A moment bootstrap for the Hubbard model with exchange on a chain with triangles, four-rings and five sites per cell at n = 1

Spin-½ electrons move on an infinite one-dimensional lattice with sites A, B, C, D and E in each cell. Each cell's bonds, with the far end's cell offset in brackets, are of four types:
  α: A–C
  β: A–D, C–D
  γ: B–D, D–E(1)
  δ: A–C(1), C–A(1)
Coordination numbers are 4 for A, C and D, and 1 for B and E.

  H = Σ_bonds [−t T_ij + J S_i·S_j] + Σ_sites U d_i,

with T_ij = Σ_σ (c†_iσ c_jσ + h.c.), n_i = n_i↑ + n_i↓, d_i = n_i↑ n_i↓ and S_i the spin at i. Here t = 1, J = 2 and U = 12. There is n = 1 electron per site, and e is the ground-state energy per site. Which families of operators raise the lower bound on e most?

Bounds on e are rounded outwards (lower ones down, upper ones up). Gaps and percentages come from the rounded bounds.

For any operators O_a, the matrix ⟨O_a† O_b⟩ is positive semidefinite. The expectation values (moments) of a ground state averaged over the symmetries of H obey this. So the least energy of all symmetric moments that do, and that have the given density, is a lower bound, which a sum of squares certifies. Sites are named by position, so B1 is site B of cell 1. The equations of motion
  [c↑(A1), H] = −[c↑(C0) + c↑(C1) + c↑(D1) + c↑(C2)] + 12 n↓(A1) c↑(A1) + ([S(C0) + S(C1) + S(D1) + S(C2)]·σ c(A1))↑,
  [c↑(B0), H] = 12 n↓(B0) c↑(B0) − c↑(D0) + (S(D0)·σ c(B0))↑,
  [c↑(D0), H] = −[c↑(A0) + c↑(B0) + c↑(C0) + c↑(E1)] + 12 n↓(D0) c↑(D0) + ([S(A0) + S(B0) + S(C0) + S(E1)]·σ c(D0))↑
suggest which O to try, with σ the Pauli matrices.

Positive density matrices on single bonds, kept throughout, give e ≥ −2.9737. At that optimum the amplitudes g = ⟨c†_i↑ c_j↑⟩ around site A have Σg² = 4 × 0.284² ≈ 0.323, above Pauli's limit ⟨n↑⟩(1 − ⟨n↑⟩) = 0.500 × 0.500 ≈ 0.250. Operators are taken from windows: those of radius 0 to 2, counted in bonds, around the sites A0 D0 hold 2, 7 and 13 sites. Taking as O every c_i and c†_i in the largest window gives −2.9220. That optimum has Σg² = 4 × 0.222² ≈ 0.197. The site is empty, spin up, spin down or doubly occupied with probabilities 0.026, 0.474, 0.474 and 0.026, for which Cauchy–Schwarz allows 0.474(√0.026 + √0.026)² ≈ 0.049, so no state has these moments. Adding b_iσ = (2n_i,−σ − 1)c_iσ gives −2.3814. With windows of radius 0, 1 and 2 this bound is −2.9737, −2.3892 and −2.3814.

Upper bounds come from trial states. Uncorrelated sites, filled at random so as to minimize just the on-site terms, have energy 0. A Hartree–Fock state in a doubled cell (local spins up to 0.49, hardly any net spin) gives e ≤ −0.7350. Matrix-product states of bond dimension 16, 40 and 100 give e ≤ −1.0478, −1.0856 and −1.0909. A gap is the distance from a lower bound to −1.0909, relative to the energy 1.0909 gained over the uncorrelated sites.

Each round now tries every remaining family and keeps the best. One-site operators fill the window of radius 2, and the others that of radius 1, which has 7 bonds. Here a pair i, j is a bond; a triple i, j, k is any three connected sites; l is two bonds from i; ñ_i = n_i − 1. Adjoints and all spin components are included. The 3-site ρ is the density matrix of the sites A0 C0 D0, B0 D0 E1, A0 B0 D0, A0 C0 A1, A0 D0 C1 and A0 C1 A2. A ground state also has ⟨[H, O]⟩ = 0, which is tried for number-conserving O of low degree whose equation needs no new moments. Each entry is the rise of the rounded lower bound, in percent of the distance 1.2905 from −2.3814 to the upper bound, and 0 stands for anything under 0.05.
family | new moments at first | round 1 | round 2 | round 3
{n_i, n_i², S_i, c†_i c_j} | 170 | 48.5 | 0 | 0
{c_i c_i, c_i c_j} | 59 | 4.2 | 0 | 0
ñ_i c_j | 122 | 1.2 | 0.2 | 0.1
S_i c_j | 133 | 88.3 | kept | kept
c†_i c_j c_j | 122 | 0.2 | 0.2 | 0.1
{c†_i b_j, b†_i b_j} | 183 | 7.2 | 0 | 0
c_i c_j c_k | 177 | 41.8 | 0 | 0
ñ_i c_l | 186 | 0 | 0 | 0
S_i S_l | 43 | 0 | 0 | 0
3-site ρ | 357 | 74.7 | 1.0 | kept
⟨[H, O]⟩ = 0 | 0 | no equations | 0 | 0
Most of what 3-site ρ offered in round 1 is also supplied by S_i c_j. Most of what {n_i, n_i², S_i, c†_i c_j} offered in round 1 is also supplied by S_i c_j.

In the ladder each row adds to those above it. The last columns are some uncertified means at one optimum. Sums and limits use their unrounded values.
added | moments | largest matrix | seconds for this solve alone | lower bound | gap | T_ij on β | S_i·S_j on β | T_ij on γ | T_ij on δ | S_i·S_j on δ | Σg² | its Cauchy–Schwarz limit
bonds only | 42 | 4 | <0.1 | −2.9737 | 173% | 1.137 | −0.683 | 1.137 | 1.137 | −0.683 | 0.323 | 0.081
c_i | 58 | 13 | <0.1 | −2.9220 | 168% | 0.888 | −0.711 | 0.888 | 0.888 | −0.711 | 0.197 | 0.049
b_i | 97 | 26 | <0.1 | −2.3814 | 118% | 0.312 | −0.716 | 0.447 | 0.407 | −0.722 | 0.034 | 0.035
S_i c_j | 230 | 40 | <0.1 | −1.2419 | 14% | 0.236 | −0.172 | 0.396 | 0.406 | −0.427 | 0.030 | 0.041
3-site ρ | 526 | 40 | 0.3 | −1.2290 | 13% | 0.220 | −0.168 | 0.392 | 0.409 | −0.429 | 0.029 | 0.040
c†_i c_j c_j | 608 | 54 | 0.4 | −1.2277 | 13% | 0.219 | −0.168 | 0.391 | 0.407 | −0.429 | 0.028 | 0.039
all the others at once | 1596 | 93 | 3 | −1.2041 | 10% | 0.203 | −0.165 | 0.382 | 0.392 | −0.407 | 0.027 | 0.040
A spin with four neighbours has Σ_j S_i·S_j ≥ −1.5. In the row 'b_i', site A holds a spin with probability 0.964, which allows −1.446, yet the sum is −2.882. The later rows respect this to 0.01 at that site.

From the bound −1.2277 after round 3, leaving out S_i c_j costs 0.1729; c_i costs 0.1023; b_i costs 0.0911; 3-site ρ costs 0.0119; c†_i c_j c_j costs 0.0013.

The gap 0.1132 of the best bound splits among the terms of H by the difference of their uncertified means:
term | coefficient per site | mean in the bound | in the best trial state | part of the gap
d_i on A and C | 4.8 | 0.02042 | 0.01617 | −0.0204
d_i on B and E | 4.8 | 0.00672 | 0.00715 | 0.0021
d_i on D | 2.4 | 0.01929 | 0.01868 | −0.0015
T_ij on α bonds | −0.2 | 0.30075 | 0.29953 | 0.0002
S_i·S_j on α bonds | 0.4 | −0.27576 | −0.35542 | −0.0319
T_ij on β bonds | −0.4 | 0.20300 | 0.15446 | 0.0194
S_i·S_j on β bonds | 0.8 | −0.16538 | −0.06655 | 0.0791
T_ij on γ bonds | −0.4 | 0.38224 | 0.40056 | −0.0073
S_i·S_j on γ bonds | 0.8 | −0.45100 | −0.46911 | −0.0145
T_ij on δ bonds | −0.4 | 0.39246 | 0.29805 | 0.0378
S_i·S_j on δ bonds | 0.8 | −0.40745 | −0.34483 | 0.0501
These approximate parts add up to 0.1131.

Result: −1.2041 ≤ e ≤ −1.0909, a gap of 10%. The best mean-field energy found, −0.7350, is too high by 0.3559 to 0.4691.